A Landau-level droplet of eight spin-polarized fermions at L = 77 with inverse-square repulsion: bounds from smaller clusters

Eight spin-polarized fermions in the plane are restricted to one Landau level, with orbitals of angular momentum 0, 1, 2, … and total angular momentum L = 77, which leaves 27,493 states. A pair of relative angular momentum m (odd) has the energy V_m = 1/m, which is 1/r² in the lowest level, scaled. Bound the least interaction energy E.

Bounds are rounded outwards (lower ones down, upper ones up), the certificate's constant down, and the first term of each S(x) up. Gaps come from the printed numbers.

The energy is Σ V_m n_m, where n_m ≥ 0 is the mean number of pairs with that m, so conditions on the n_m bound it from below. The m of the 28 pairs sum to 8/2 times the part of L that isn't in the centre of mass, so Σ m n_m ≤ 8·77/2 = 308, a mean m ≤ 11. The optimum, on the convex hull of V_m, is n₁₁ = 28, with V₁₁ = 1/11, so E ≥ 28·(1/11) → 2.54.

The guiding-centre structure factor at wave number √x is a mean square. Averaged over directions, that says S(x) = 4 exp(x/2) + Σ n_m L_m(x) ≥ 0, with Laguerre's L_m. With the first term rounded up, that optimum has S(0.3) ≈ 4.65 + 28·(−0.465) ≈ −8.4. Imposing it at 19 points up to x = 5 gives 3.89, at n₃ ≈ 0.675, n₅ ≈ 14.89, n₁₅ ≈ 2.92, n₁₇ ≈ 6.73, n₂₅ ≈ 0.942 and n₂₇ ≈ 1.84 (rounded afterwards). The rounded certificate is V_m ≥ 0.3725 − 0.014 m + 0.201 L_m(0.3) + 0.162 L_m(0.4) + 0.0742 L_m(1) + 0.000233 L_m(5) for m = 1, 3, …, 77, so E ≥ 28·0.3725 − 0.014·308 − 0.201·4.65 − 0.162·4.89 − 0.0742·6.6 − 0.000233·48.73 ≥ 3.89.

Clusters give another bound. Let e_k(M) be the least energy of k particles with angular momentum M. Any k of the eight have the same energy per pair as the whole, and a mean internal M ≤ 77(k − 1)/7, so the lower convex hull of e_k over all M ≤ 77 bounds that energy. Only M near the mean are listed, but the hull also takes in the others, bounded by diagonalization or by the hull for k − 1.
k = 3, mean M ≤ 22: for M = 17 to 27, e₃ ≥ 0.4269, 0.3541, 0.3541, 0.3525, 0.3007, 0.3007, 0.2997, 0.2613, 0.2613, 0.2607, 0.2311. The hull rests on M = 21 and 24, so E ≥ (28/3)·[(2/3)·0.3007 + (1/3)·0.2613] ≥ 2.68.
k = 4, mean M ≤ 33: for M = 28 to 38, e₄ ≥ 0.836, 0.8281, 0.7266, 0.7266, 0.7149, 0.7078, 0.6344, 0.6344, 0.6255, 0.6221, 0.5629. The hull rests on M = 30 and 34, so E ≥ (28/6)·[(1/4)·0.7266 + (3/4)·0.6344] ≥ 3.06.

From above, the best single configuration, in the orbitals 0, 8, 9, 10, 11, 12, 13, 14, has n₁, n₃, …, n₁₅ ≈ 2.19, 3.31, 4.42, 3.38, 1.95, 1.44, 1.44, 1.55 and, from all its unrounded n_m, E ≤ 5.64. Diagonalization gives 0.43, 5.51, 4.44, 2.66, 2.00, 1.93, 1.95, 1.81 and E ≤ 4.55.
bound | largest matrix | E ≥ | gap/4.55 | time
pairs | 1 | 2.54 | 44% | –
pairs and S(x) | 1 | 3.89 | 15% | 0.1 s
k = 3 | 61 | 2.68 | 41% | 30 ms
k = 4 | 632 | 3.06 | 33% | 0.4 s

For L = 74 to 79, the best of these methods, rerun at each L, put E in [4.06, 4.99], [4.01, 4.95], [3.95, 4.65], [3.89, 4.55], [3.84, 4.55], [3.78, 4.53].